Effective mass along ∇y from the ground state's density, in a rectangular lattice with plane group p2gg

In the infinite continuum, H = −∇² + (∇²√ρ)/√ρ has ground state √ρ, where

ρ = 1 − 0.4 C₁ + 0.3 C₂ − 0.8 C₃
C₁ = cos x cos y
C₂ = cos 2x
C₃ = sin 2x sin y

The coordinates are the phases of the reciprocal basis vectors, in which ∇² = ∂x² + 2∂y². For small k along ∇y the lowest band is φ|k|². Bound φ = m/m*, which is also a mean-field condensate's superfluid fraction at this density.

Bounds are rounded outwards (lower ones down, upper ones up). Percentages come from the printed numbers.

For periodic u, the state √ρ exp(iκ(y + u)) has energy κ²J, where J = ⟨ρ|∇(y + u)|²⟩ is a mean over the cell. The best u is exact to order κ², so φ = min J/2. Subdividing the cell proves 0.11 ≤ ρ ≤ 1.93, so φ ≥ 0.11. By Cauchy–Schwarz, any conserved current also gives a lower bound. A uniform one gives φ ≥ 1/⟨1/ρ⟩ ≥ 0.67, and straight streamlines (Leggett) the mean of each line's harmonic mean, φ ≥ 0.75. At fixed y, ρ averages to 1, so no u(y) improves on φ ≤ 1.

Any u has a residual r = ∇·ρ∇(y + u), and correcting it would lower J by exactly ⟨r (−∇·ρ∇)⁻¹ r⟩. Replacing ρ there by its extremes puts the minimum between J − R/0.11 and J − R/1.93, where R = ⟨r (−∇²)⁻¹ r⟩. These eleven waves are needed, with −∇²f = tf:

wave | t | mean square
f₁ = cos x sin y | 3 | 1/4
f₂ = sin 2x cos y | 6 | 1/4
f₃ = sin x | 1 | 1/2
f₄ = sin 2y | 8 | 1/2
f₅ = sin 3x | 9 | 1/2
f₆ = sin x cos 2y | 9 | 1/4
f₇ = cos 3x sin y | 11 | 1/4
f₈ = cos 2x sin 2y | 12 | 1/4
f₉ = sin 3x cos 2y | 17 | 1/4
f₁₀ = sin 4x cos y | 18 | 1/4
f₁₁ = cos 4x sin 2y | 24 | 1/4

∇y·∇C₁ = −2 f₁, ∇y·∇C₂ = 0 and ∇y·∇C₃ = 2 f₂. So u = 0 has r = 0.8 f₁ − 1.6 f₂ and R = 0.8²×(1/4)/3 + 1.6²×(1/4)/6 ≈ 0.1600, giving 0.272 ≤ φ ≤ 0.959, which gains nothing from below. Next vary u in f₁ and f₂.

−∇·(C₁∇f₁) = f₄ + (3/2) f₈
−∇·(C₂∇f₁) = (1/2) f₁ + (5/2) f₇
−∇·(C₃∇f₁) = −(1/4) f₃ + (3/4) f₅ − (3/4) f₆ − (7/4) f₉
−∇·(C₁∇f₂) = (1/2) f₃ + (3/2) f₅ + (3/2) f₆ + (5/2) f₉
−∇·(C₂∇f₂) = 5 f₁₀
−∇·(C₃∇f₂) = f₄ − 3 f₁₁

With coefficients c₁ and c₂, J = 2 − 0.4 c₁ + 0.8 c₂ + 0.7875 c₁² + 1.5 c₂². Near its minimum, u = 0.25 f₁ − 0.27 f₂ has J ≈ 1.8426 and
r = 0.0125 f₁ + 0.02 f₂ − 0.104 f₃ − 0.116 f₄ − 0.012 f₅ − 0.312 f₆ − 0.1875 f₇ + 0.15 f₈ − 0.62 f₉ + 0.405 f₁₀ + 0.648 f₁₁.
Then R ≈ 0.0226 (its largest parts being 25% from f₉, 24% from f₃ and 19% from f₁₁), so 0.818 ≤ φ ≤ 0.916. The best u has the symmetry of ∇y·∇ρ, and all such waves up to a cutoff give:

symmetrized waves in u | J/2 ≤ | φ ≥ | φ ≤ | width/(1 − φ) | time
3 with t ≤ 6 | 0.919 | 0.839 | 0.915 | 82% | 5 ms
7 with t ≤ 11 | 0.917 | 0.855 | 0.913 | 63% | 0.6 ms
16 with t ≤ 27 | 0.9091 | 0.8992 | 0.9085 | 10% | 0.5 ms
36 with t ≤ 66 | 0.9077 | 0.9060 | 0.9076 | 1.7% | 0.8 ms
80 with t ≤ 144 | 0.907382 | 0.907291 | 0.907377 | 0.093% | 1 ms
177 with t ≤ 321 | 0.9073616 | 0.9073587 | 0.9073615 | 0.0030% | 7 ms

So 1.1020965 ≤ m*/m ≤ 1.1021000. Second order in ρ − 1 gives 1 − 0.1600/2, which is provably too high, by about 14% of 1 − φ. Along ∇x, φ lies in [0.8056, 0.8057], so that direction is heavier.

Changing the modulation gives:

ρ | second order | certified φ
1 − 0.2 C₁ + 0.15 C₂ − 0.4 C₃ | 0.9800 | [0.9794, 0.9795]
1 + 0.2 C₁ − 0.15 C₂ + 0.4 C₃ | 0.9800 | [0.9789, 0.9790]
1 + 0.3 C₂ − 0.8 C₃ | 0.9467 | [0.9403, 0.9404]
1 − 0.4 C₁ − 0.8 C₃ | 0.9200 | [0.9061, 0.9062]
1 − 0.4 C₁ + 0.3 C₂ | 0.9733 | [0.9736, 0.9737]